Squares of differential operators for a quartic dispersion

(a) On the line, with p = −i d/dx, let H = p⁴ + 2p² + (1/2)x⁴ − 3x². Enclose E₀, the infimum of ⟨H⟩.
(b) As in (a), with H = p⁴ + 4p² + (1/2)x⁴ − 3x².
(c) As in (a), with H = p⁴ + 6p² + (1/2)x⁴ − 3x².

Bounds are rounded outwards (lower ones down, upper ones up). Gaps and percentages come from the rounded numbers as printed.

(a) H is real, so take ψ real. Products are reduced by parts: ∫fψψ′ = −½∫f′ψ², ∫fψ′ψ″ = −½∫f′ψ′² and ∫fψψ″ = ∫(½f″ψ² − fψ′²).

The squares
  ‖ψ″ + (3/40)ψ‖² = ⟨p⁴ − (3/20)p² + 9/1600⟩
  (1/2)‖x²ψ − (31/10)ψ‖² = ⟨(1/2)x⁴ − (31/10)x² + 961/200⟩
  (43/20)‖ψ′ + (8/43)xψ‖² = ⟨(43/20)p² + (16/215)x² − 2/5⟩
  (11/430)‖xψ‖² = ⟨(11/430)x²⟩
add up to ⟨H + 7057/1600⟩, so E₀ ≥ −7057/1600 > −4.42.

Mixing xψ′ into the squares does better:
  ‖ψ″ + (7/10)x²ψ + (7/6)xψ′ − (1/2)ψ‖² = ⟨p⁴ − (7/180)px²p − (1/6)p² + (49/100)x⁴ − (63/20)x² + 67/30⟩
  (1/100)‖x²ψ + (5/3)xψ′ − (5/3)ψ‖² = ⟨(1/36)px²p + (1/100)x⁴ − (1/12)x² + 1/18⟩
  (1/90)‖xψ′ + 4ψ‖² = ⟨(1/90)px²p + 2/15⟩
  (13/6)‖ψ′ + (4/13)xψ‖² = ⟨(13/6)p² + (8/39)x² − 2/3⟩
  (11/390)‖xψ‖² = ⟨(11/390)x²⟩
These add up to ⟨H + 79/45⟩, so E₀ ≥ −79/45 > −1.76.

The state e^(−x²/4) has ⟨p⁴⟩ = 3/16, ⟨p²⟩ = 1/4, ⟨x⁴⟩ = 3 and ⟨x²⟩ = 1, so E₀ ≤ 3/16 + 1/2 + 3/2 − 3 = −13/16 < −0.81.

The state (1 + x²/3)e^(−x²/3) has ⟨p⁴⟩ = 11/81, ⟨p²⟩ = 5/27, ⟨x⁴⟩ = 91/16 and ⟨x²⟩ = 55/36, so E₀ ≤ 11/81 + 10/27 + 91/32 − 55/12 = −3197/2592 < −1.23.

So −1.76 ≤ E₀ ≤ −1.23, a gap of 17% of the height above the least value of H's Weyl symbol (3.15). Numerically (uncertified) E₀ ≈ −1.348. On the same scale the lower bounds −4.42 and −1.76 miss it by 98% and 13%, and the upper bounds −0.81 and −1.23 by 17% and 3.7%.

(b) The squares
  ‖ψ″ + (1/12)ψ‖² = ⟨p⁴ − (1/6)p² + 1/144⟩
  (1/2)‖x²ψ − (19/6)ψ‖² = ⟨(1/2)x⁴ − (19/6)x² + 361/72⟩
  (25/6)‖ψ′ + (9/50)xψ‖² = ⟨(25/6)p² + (27/200)x² − 3/4⟩
  (19/600)‖xψ‖² = ⟨(19/600)x²⟩
add up to ⟨H + 205/48⟩, so E₀ ≥ −205/48 > −4.28.

Mixing xψ′ into the squares does better:
  ‖ψ″ + (7/10)x²ψ + (7/6)xψ′ − (17/30)ψ‖² = ⟨p⁴ − (7/180)px²p − (1/30)p² + (49/100)x⁴ − (973/300)x² + 536/225⟩
  (1/100)‖x²ψ + (5/3)xψ′ − (1/3)ψ‖² = ⟨(1/36)px²p + (1/100)x⁴ − (17/300)x² + 1/150⟩
  (1/90)‖xψ′‖² = ⟨(1/90)px²p⟩
  (121/30)‖ψ′ + (3/11)xψ‖² = ⟨(121/30)p² + (3/10)x² − 11/10⟩
These add up to ⟨H + 58/45⟩, so E₀ ≥ −58/45 > −1.29.

The state e^(−x²/4) has ⟨p⁴⟩ = 3/16, ⟨p²⟩ = 1/4, ⟨x⁴⟩ = 3 and ⟨x²⟩ = 1, so E₀ ≤ 3/16 + 1 + 3/2 − 3 = −5/16 < −0.31.

The state (1 + x²/3)e^(−x²/3) has ⟨p⁴⟩ = 11/81, ⟨p²⟩ = 5/27, ⟨x⁴⟩ = 91/16 and ⟨x²⟩ = 55/36, so E₀ ≤ 11/81 + 20/27 + 91/32 − 55/12 = −2237/2592 < −0.86.

So −1.29 ≤ E₀ ≤ −0.86, a gap of 12% of the height above the least value of H's Weyl symbol (3.56). Numerically (uncertified) E₀ ≈ −0.941. On the same scale the lower bounds −4.28 and −1.29 miss it by 94% and 9.8%, and the upper bounds −0.31 and −0.86 by 18% and 2.3%.

(c) The squares
  ‖ψ″‖² = ⟨p⁴⟩
  (1/2)‖x²ψ − (16/5)ψ‖² = ⟨(1/2)x⁴ − (16/5)x² + 128/25⟩
  6‖ψ′ + (1/6)xψ‖² = ⟨6p² + (1/6)x² − 1⟩
  (1/30)‖xψ‖² = ⟨(1/30)x²⟩
add up to ⟨H + 103/25⟩, so E₀ ≥ −103/25 = −4.12.

Mixing xψ′ into the squares does better:
  ‖ψ″ + (7/10)x²ψ + (7/6)xψ′ − (19/30)ψ‖² = ⟨p⁴ − (7/180)px²p + (1/10)p² + (49/100)x⁴ − (1001/300)x² + 127/50⟩
  (1/100)‖x²ψ + (5/3)xψ′ − (7/3)ψ‖² = ⟨(1/36)px²p + (1/100)x⁴ − (29/300)x² + 7/75⟩
  (1/90)‖xψ′ + ψ‖² = ⟨(1/90)px²p⟩
  (59/10)‖ψ′ + (47/177)xψ‖² = ⟨(59/10)p² + (2209/5310)x² − 47/30⟩
  (46/2655)‖xψ‖² = ⟨(46/2655)x²⟩
These add up to ⟨H + 16/15⟩, so E₀ ≥ −16/15 > −1.07.

The state e^(−x²/6) has ⟨p⁴⟩ = 1/12, ⟨p²⟩ = 1/6, ⟨x⁴⟩ = 27/4 and ⟨x²⟩ = 3/2, so E₀ ≤ 1/12 + 1 + 27/8 − 9/2 = −1/24 < −0.04.

The state (1 + x²/3)e^(−x²/3) has ⟨p⁴⟩ = 11/81, ⟨p²⟩ = 5/27, ⟨x⁴⟩ = 91/16 and ⟨x²⟩ = 55/36, so E₀ ≤ 11/81 + 10/9 + 91/32 − 55/12 = −1277/2592 < −0.49.

So −1.07 ≤ E₀ ≤ −0.49, a gap of 15% of the height above the least value of H's Weyl symbol (3.94). Numerically (uncertified) E₀ ≈ −0.560. On the same scale the lower bounds −4.12 and −1.07 miss it by 90% and 13%, and the upper bounds −0.04 and −0.49 by 13% and 1.8%.